A lower bound worked in full for FBP⁻, (4e, 4o)

The model geometry is linear, with these bond lengths in Å: B–F 1.34; B–P 1.69. H is the Coulomb Hamiltonian of 4 electrons in the 4 natural orbitals of a ¹A₁ CASSCF/cc-pVDZ solution, with 13 inner orbitals (9 a₁, 2 b₁, 2 b₂) kept full.

Orbitals (C2v labels; main atomic weights):
1 (b₁), 2 (b₂): π(B–P); P 3p 67%, B 2p 31%
3 (b₁), 4 (b₂): π*(B–P); B 2p 60%, P 3p 33%

With E_pq = Σ_σ a†_pσ a_qσ, and leaving out the constant energy of the nuclei and inner orbitals, H = Σ h_pq E_pq + ½ Σ (pq|rs)(E_pq E_rs − δ_qr E_ps). The integrals below, rounded to whole millihartrees (mEh), define this finite model, whose lower bounds say nothing about the continuum. Those not related to them by permutation symmetry are zero.
h₁₁ = −1065, h₂₂ = −1065, h₃₃ = −802, h₄₄ = −802, h₁₃ = 34, h₂₄ = −34
(11|11) = 360, (22|22) = 360, (33|33) = 379, (44|44) = 379, (11|22) = 327, (11|33) = 347, (11|44) = 321, (22|33) = 321, (22|44) = 347, (33|44) = 347
(12|12) = 17, (13|13) = 88, (14|14) = 9, (23|23) = 9, (24|24) = 88, (34|34) = 16
(11|13) = −13, (11|24) = 9, (12|14) = 2, (12|23) = −2, (12|34) = −13, (13|22) = −9, (13|24) = −69, (13|33) = 24, (13|44) = 21, (14|23) = −9, (14|34) = 1, (22|24) = 13, (23|34) = −1, (24|33) = −21, (24|44) = −24

Enclose its lowest singlet energy E by a trial state and a certificate short enough to check.

Energy bounds are rounded outwards (lower ones down, upper ones up), and floors on eigenvalues and the certificate's constant are rounded down. Gaps come from the printed energies.

The determinant Φ with occupations |2200⟩ has E₀ = 2h₁₁ + 2h₂₂ + (11|11) + (22|22) + 4(11|22) − 2(12|12) = −2266. These orthogonal functions have its spin:
E₃₁E₄₂Φ, with squared norm 4 and coupling to Φ 4(13|24) − 2(14|23) = −258
E₃₁²Φ/2, with coupling to Φ (13|13) = 88, lies −2h₁₁ + 2h₃₃ − (11|11) + (33|33) − 4(11|22) + 4(22|33) + 2(12|12) − 2(23|23) = 537 above it
E₄₂²Φ/2, with coupling to Φ (24|24) = 88
E₃₁²E₄₂²Φ/4, with coupling to Φ 0
On Φ and these, H − E₀ has the lower triangle [0; −258, 2770; 88, −250, 537; 88, −250, 0, 537; 0, −258, 88, 88, 1172]. The coefficients 1, 0.07, −0.13, −0.13, 0.03 give E ≤ −2266 − 42.458/1.0543 ≤ −2306.27. Full CI, which is numerically exact, gives E ≤ −2308.222, so the correlation energy E₀ − E is 42.222 mEh.

On 4 electrons, H is a sum over pairs of K = (h + h′)/3 + v, where h and h′ act on the pair's two electrons and v is their repulsion. A singlet has on average 3 singlet and 3 triplet pairs. Each costs at least K's lowest eigenvalue for its spin (the D condition). The normalized pair 11 has 2×(−1065)/3 + 360 = −350.0, and 12 has (−1065 − 1065)/3 + 327 ± 17. Here are K's blocks, as rounded lower triangles, each with a floor on its eigenvalues that was proved by exact elimination.
Singlet 11, 13, 22, 24, 33, 44: [−350.0; −2.4, −187.3; 17.0, −2.8, −350.0; 2.8, −22.0, 2.4, −187.3; 88.0, 50.0, 9.0, −1.4, −155.7; 9.0, 1.4, 88.0, −50.0, 16.0, −155.7] ≥ −396.4
Singlet 12, 14, 23, 34: [−366.0; −0.3, −292.3; 0.3, −82.0, −292.3; −78.0, 33.3, −33.3, −171.7] ≥ −394.8
Triplet 12, 14, 23, 34: [−400.0; −4.3, −310.3; −4.3, 56.0, −310.3; −60.0, 31.3, 31.3, −203.7] ≥ −417.2
Triplet 13, 24: [−363.3; −4.0, −363.3] ≥ −367.4
So E ≥ −3×396.4 − 3×417.2 = −2440.8, a gap of 314% of the correlation energy.

Holes give the Q condition. The full shell has the Fock elements F₁₁ = −1065 + 360 + 2×327 − 17 + 2×347 − 88 + 2×321 − 9 = 1171, F₂₂ = −1065 + 360 + 2×327 − 17 + 2×321 − 9 + 2×347 − 88 = 1171, F₃₃ = −802 + 379 + 2×347 − 88 + 2×321 − 9 + 2×347 − 16 = 1494, F₄₄ = −802 + 379 + 2×321 − 9 + 2×347 − 88 + 2×347 − 16 = 1494, F₁₃ = 70 and F₂₄ = −70, and the energy tr(h + F) = 1596. Its 4 holes have −F for h and the same repulsion, and form 3 singlet and 3 triplet pairs.
Singlet 11, 13, 22, 24, 33, 44: [−420.7; −51.4, −453.3; 17.0, −2.8, −420.7; 2.8, −22.0, 51.4, −453.3; 88.0, 0.9, 9.0, −1.4, −617.0; 9.0, 1.4, 88.0, −0.9, 16.0, −617.0] ≥ −662.4
Singlet 12, 14, 23, 34: [−436.7; 34.3, −558.3; −34.3, −82.0, −558.3; −78.0, −1.3, 1.3, −633.0] ≥ −661.4
Triplet 12, 14, 23, 34: [−470.7; 30.3, −576.3; 30.3, 56.0, −576.3; −60.0, −3.3, −3.3, −665.0] ≥ −682.4
Triplet 13, 24: [−629.3; −4.0, −629.3] ≥ −633.4
So E ≥ 1596 − 3×662.4 − 3×682.4 = −2438.4, a gap of 308%.

Subtracting squares first does better. Let γ_pq = ⟨E_pq⟩ and Γ_pq,rs = Σ_στ ⟨a†_pσ a†_qτ a_sτ a_rσ⟩ = Γ_qp,sr = Γ_rs,pq in a real state, so that ⟨H⟩ = Σ h_pq γ_pq + ½ Σ (pr|qs) Γ_pq,rs. ‖B‖² is ⟨B†B⟩ summed over any spin components, P†_pq = a†_p↑a†_q↓ + a†_q↑a†_p↓ (one term if p = q), and σ_pq = a†_p σ a_q with Pauli's matrices.
s₁ = ‖E₂₄ − 0.59E₁₃ + 0.25E₄₂ − 0.25E₃₁‖² = 0.0625γ₁₁ + 0.0625γ₂₂ + 0.3481γ₃₃ + γ₄₄ + 0.4106Γ₁₃,₃₁ + 1.0625Γ₂₄,₄₂ + 0.295Γ₁₁,₃₃ − 0.795Γ₁₂,₃₄ − 1.305Γ₁₄,₃₂ + 0.5Γ₂₂,₄₄
s₂ = ‖P†₂₂ + 0.51P†₁₁ + 0.19P†₄₄ + 0.11P†₃₃‖² = 1.3083 − 0.2601γ₁₁ − γ₂₂ − 0.0121γ₃₃ − 0.0361γ₄₄ + 0.13005Γ₁₁,₁₁ + 0.5Γ₂₂,₂₂ + 0.00605Γ₃₃,₃₃ + 0.01805Γ₄₄,₄₄ + 0.51Γ₁₁,₂₂ + 0.0561Γ₁₁,₃₃ + 0.0969Γ₁₁,₄₄ + 0.11Γ₂₂,₃₃ + 0.19Γ₂₂,₄₄ + 0.0209Γ₃₃,₄₄
s₃ = ‖σ₁₃ − 0.72σ₂₄ − 0.18σ₃₁ + 0.15σ₄₂‖² = 0.0972γ₁₁ + 0.0675γ₂₂ + 3γ₃₃ + 1.5552γ₄₄ − 2.0648Γ₁₃,₁₃ − 1.0324Γ₁₃,₃₁ − 1.0818Γ₂₄,₂₄ − 0.5409Γ₂₄,₄₂ + 1.08Γ₁₁,₃₃ − 0.5592Γ₁₂,₃₄ − 1.1184Γ₁₂,₄₃ + 2.988Γ₁₄,₂₃ + 1.494Γ₁₄,₃₂ + 0.648Γ₂₂,₄₄
s₄ = ‖E₂₁ − 0.94E₄₃ − 0.43E₂₃‖² = γ₁₁ + 1.0685γ₃₃ − 0.86γ₁₃ + Γ₁₂,₂₁ + 0.1849Γ₂₃,₃₂ + 0.8836Γ₃₄,₄₃ − 0.86Γ₁₂,₂₃ − 1.88Γ₁₄,₂₃ + 0.8084Γ₂₃,₃₄
s₅ = ‖E₁₃ + 0.36E₄₄ + 0.16E₃₁ − 0.15E₄₂‖² = 0.0256γ₁₁ + 0.0225γ₂₂ + γ₃₃ + 0.1296γ₄₄ − 0.108γ₂₄ + 1.0256Γ₁₃,₃₁ + 0.0225Γ₂₄,₄₂ + 0.1296Γ₄₄,₄₄ + 0.32Γ₁₁,₃₃ − 0.3Γ₁₂,₃₄ − 0.048Γ₁₄,₃₂ + 0.8352Γ₁₄,₃₄ − 0.108Γ₂₄,₄₄
s₆ = ‖P†₂₂ + 0.66P†₂₄‖² = 1.8712 − 1.4356γ₂₂ − 0.4356γ₄₄ − 1.32γ₂₄ + 0.5Γ₂₂,₂₂ + 0.4356Γ₂₄,₂₄ + 0.4356Γ₂₄,₄₂ + 1.32Γ₂₂,₂₄
s₇ = ‖E₁₄ − 0.87E₃₄ + 0.72E₁₂ − 0.13E₂₃‖² = 0.5184γ₂₂ + 0.0169γ₃₃ + 1.7569γ₄₄ + 1.44γ₂₄ + 0.5184Γ₁₂,₂₁ + Γ₁₄,₄₁ + 0.0169Γ₂₃,₃₂ + 0.7569Γ₃₄,₄₃ + 1.44Γ₁₂,₄₁ − 0.1872Γ₁₃,₂₂ − 0.26Γ₁₃,₄₂ − 1.2528Γ₁₄,₂₃ − 1.74Γ₁₄,₄₃ + 0.2262Γ₂₄,₃₃
s₈ = ‖E₂₃ + 0.38E₂₁ − 0.05E₄₃‖² = 0.1444γ₁₁ + 1.0025γ₃₃ + 0.76γ₁₃ + 0.1444Γ₁₂,₂₁ + Γ₂₃,₃₂ + 0.0025Γ₃₄,₄₃ + 0.76Γ₁₂,₂₃ − 0.038Γ₁₄,₂₃ − 0.1Γ₂₃,₃₄
s₉ = ‖P†₁₁ − 0.52P†₂₂ + 0.14P†₃₃ − 0.03P†₄₄‖² = 1.2909 − γ₁₁ − 0.2704γ₂₂ − 0.0196γ₃₃ − 0.0009γ₄₄ + 0.5Γ₁₁,₁₁ + 0.1352Γ₂₂,₂₂ + 0.0098Γ₃₃,₃₃ + 0.00045Γ₄₄,₄₄ − 0.52Γ₁₁,₂₂ + 0.14Γ₁₁,₃₃ − 0.03Γ₁₁,₄₄ − 0.0728Γ₂₂,₃₃ + 0.0156Γ₂₂,₄₄ − 0.0042Γ₃₃,₄₄
s₁₀ = ‖E₁₄ − 0.82E₁₂ + 0.47E₃₄ + 0.03E₂₃‖² = 0.6724γ₂₂ + 0.0009γ₃₃ + 1.2209γ₄₄ − 1.64γ₂₄ + 0.6724Γ₁₂,₂₁ + Γ₁₄,₄₁ + 0.0009Γ₂₃,₃₂ + 0.2209Γ₃₄,₄₃ − 1.64Γ₁₂,₄₁ − 0.0492Γ₁₃,₂₂ + 0.06Γ₁₃,₄₂ − 0.7708Γ₁₄,₂₃ + 0.94Γ₁₄,₄₃ + 0.0282Γ₂₄,₃₃

In ⟨H⟩ − 120.1s₁ − 52s₂ − 12s₃ − 20.7s₄ − 74s₅ − 7.9s₆ − 13s₇ − 12.3s₈ − 21s₉ − 8s₁₀, these coefficients change:
constant: −1.3083×52 − 1.8712×7.9 − 1.2909×21 ≥ −109.93
γ₁₁: −1065 − 0.0625×120.1 + 0.2601×52 − 0.0972×12 − 20.7 − 0.0256×74 − 0.1444×12.3 + 21 ≈ −1063.52
γ₂₂: −1065 − 0.0625×120.1 + 52 − 0.0675×12 − 0.0225×74 + 1.4356×7.9 − 0.5184×13 + 0.2704×21 − 0.6724×8 ≈ −1018.08
γ₃₃: −802 − 0.3481×120.1 + 0.0121×52 − 3×12 − 1.0685×20.7 − 74 − 0.0169×13 − 1.0025×12.3 + 0.0196×21 − 0.0009×8 ≈ −987.44
γ₄₄: −802 − 120.1 + 0.0361×52 − 1.5552×12 − 0.1296×74 + 0.4356×7.9 − 1.7569×13 + 0.0009×21 − 1.2209×8 ≈ −977.62
γ₁₃: 68 + 0.86×20.7 − 0.76×12.3 ≈ 76.45
γ₂₄: −68 + 0.108×74 + 1.32×7.9 − 1.44×13 + 1.64×8 = −55.18
Γ₁₁,₁₁: 180 − 0.13005×52 − 0.5×21 ≈ 162.74
Γ₁₂,₂₁: 17 − 20.7 − 0.5184×13 − 0.1444×12.3 − 0.6724×8 ≈ −17.59
Γ₁₃,₁₃: 347 + 2.0648×12 ≈ 371.78
Γ₁₃,₃₁: 88 − 0.4106×120.1 + 1.0324×12 − 1.0256×74 ≈ −24.82
Γ₁₄,₄₁: 9 − 13 − 8 = −12
Γ₂₂,₂₂: 180 − 0.5×52 − 0.5×7.9 − 0.1352×21 ≈ 147.21
Γ₂₃,₃₂: 9 − 0.1849×20.7 − 0.0169×13 − 12.3 − 0.0009×8 ≈ −7.35
Γ₂₄,₂₄: 347 + 1.0818×12 − 0.4356×7.9 ≈ 356.54
Γ₂₄,₄₂: 88 − 1.0625×120.1 + 0.5409×12 − 0.0225×74 − 0.4356×7.9 ≈ −38.22
Γ₃₃,₃₃: 189.5 − 0.00605×52 − 0.0098×21 ≈ 188.98
Γ₃₄,₄₃: 16 − 0.8836×20.7 − 0.7569×13 − 0.0025×12.3 − 0.2209×8 ≈ −13.93
Γ₄₄,₄₄: 189.5 − 0.01805×52 − 0.1296×74 − 0.00045×21 ≈ 178.96
Γ₁₁,₂₂: 17 − 0.51×52 + 0.52×21 = 1.4
Γ₁₁,₃₃: 88 − 0.295×120.1 − 0.0561×52 − 1.08×12 − 0.32×74 − 0.14×21 ≈ 10.07
Γ₁₁,₄₄: 9 − 0.0969×52 + 0.03×21 ≈ 4.59
Γ₁₂,₂₃: −4 + 0.86×20.7 − 0.76×12.3 ≈ 4.45
Γ₁₂,₃₄: −138 + 0.795×120.1 + 0.5592×12 + 0.3×74 ≈ −13.61
Γ₁₂,₄₁: 4 − 1.44×13 + 1.64×8 = −1.6
Γ₁₂,₄₃: −18 + 1.1184×12 ≈ −4.58
Γ₁₃,₂₂: −4 + 0.1872×13 + 0.0492×8 ≈ −1.17
Γ₁₃,₄₂: −18 + 0.26×13 − 0.06×8 = −15.1
Γ₁₄,₂₃: −26 − 2.988×12 + 1.88×20.7 + 1.2528×13 + 0.038×12.3 + 0.7708×8 ≈ −0.02
Γ₁₄,₃₂: −138 + 1.305×120.1 − 1.494×12 + 0.048×74 ≈ 4.35
Γ₁₄,₃₄: 42 − 0.8352×74 ≈ −19.8
Γ₁₄,₄₃: 2 + 1.74×13 − 0.94×8 = 17.1
Γ₂₂,₂₄: 26 − 1.32×7.9 ≈ 15.57
Γ₂₂,₃₃: 9 − 0.11×52 + 0.0728×21 ≈ 4.81
Γ₂₂,₄₄: 88 − 0.5×120.1 − 0.19×52 − 0.648×12 − 0.0156×21 ≈ 9.97
Γ₂₃,₃₄: −2 − 0.8084×20.7 + 0.1×12.3 ≈ −17.5
Γ₂₄,₃₃: −2 − 0.2262×13 − 0.0282×8 ≈ −5.17
Γ₂₄,₄₄: −48 + 0.108×74 ≈ −40.01
Γ₃₃,₄₄: 16 − 0.0209×52 + 0.0042×21 ≈ 15
Sharing each, unrounded, among its equal moments gives new integrals, and a new K.
Singlet 11, 13, 22, 24, 33, 44: [−383.54; −0.36, −336.69; 1.40, −0.83, −384.30; 2.83, −20.55, −1.99, −346.92; 10.07, 51.96, 4.81, −3.65, −280.34; 4.59, 1.41, 9.97, −41.30, 15.00, −293.83] ≥ −385.83
Singlet 12, 14, 23, 34: [−384.46; −1.00, −371.38; 5.97, 2.17, −354.86; −9.09, 11.39, −38.95, −321.95] ≥ −385.80
Triplet 12, 14, 23, 34: [−349.27; 0.60, −347.38; −1.52, −2.19, −340.15; −4.52, −5.71, 21.44, −294.09] ≥ −349.69
Triplet 13, 24: [−287.06; −5.45, −270.47] ≥ −288.70
So E ≥ −109.93 − 3×385.83 − 3×349.69 = −2316.49, a gap of 20%, and with the short trial state −2316.49 ≤ E ≤ −2306.27.

What each square buys, with the weights optimized afresh each time:
square | E ≥ with those up to it | E ≥ with all but it
s₁ | −2367.7 | −2406.6
s₂ | −2346.1 | −2345.5
s₃ | −2336.2 | −2325.7
s₄ | −2330.1 | −2329.0
s₅ | −2327.3 | −2328.3
s₆ | −2321.6 | −2319.0
s₇ | −2319.9 | −2321.6
s₈ | −2318.7 | −2319.3
s₉ | −2318.6 | −2318.7
s₁₀ | −2316.1 | −2318.6

A semidefinite program over all squares of aa, a†a† and a†a (DQG) certifies −2309.580 (a gap of 3.2%, in 0.02 s). Adding T1 and T2′, the sums of two squares of cubic operators whose three-electron terms cancel, gives −2308.615 (a gap of 0.93%, in 0.04 s).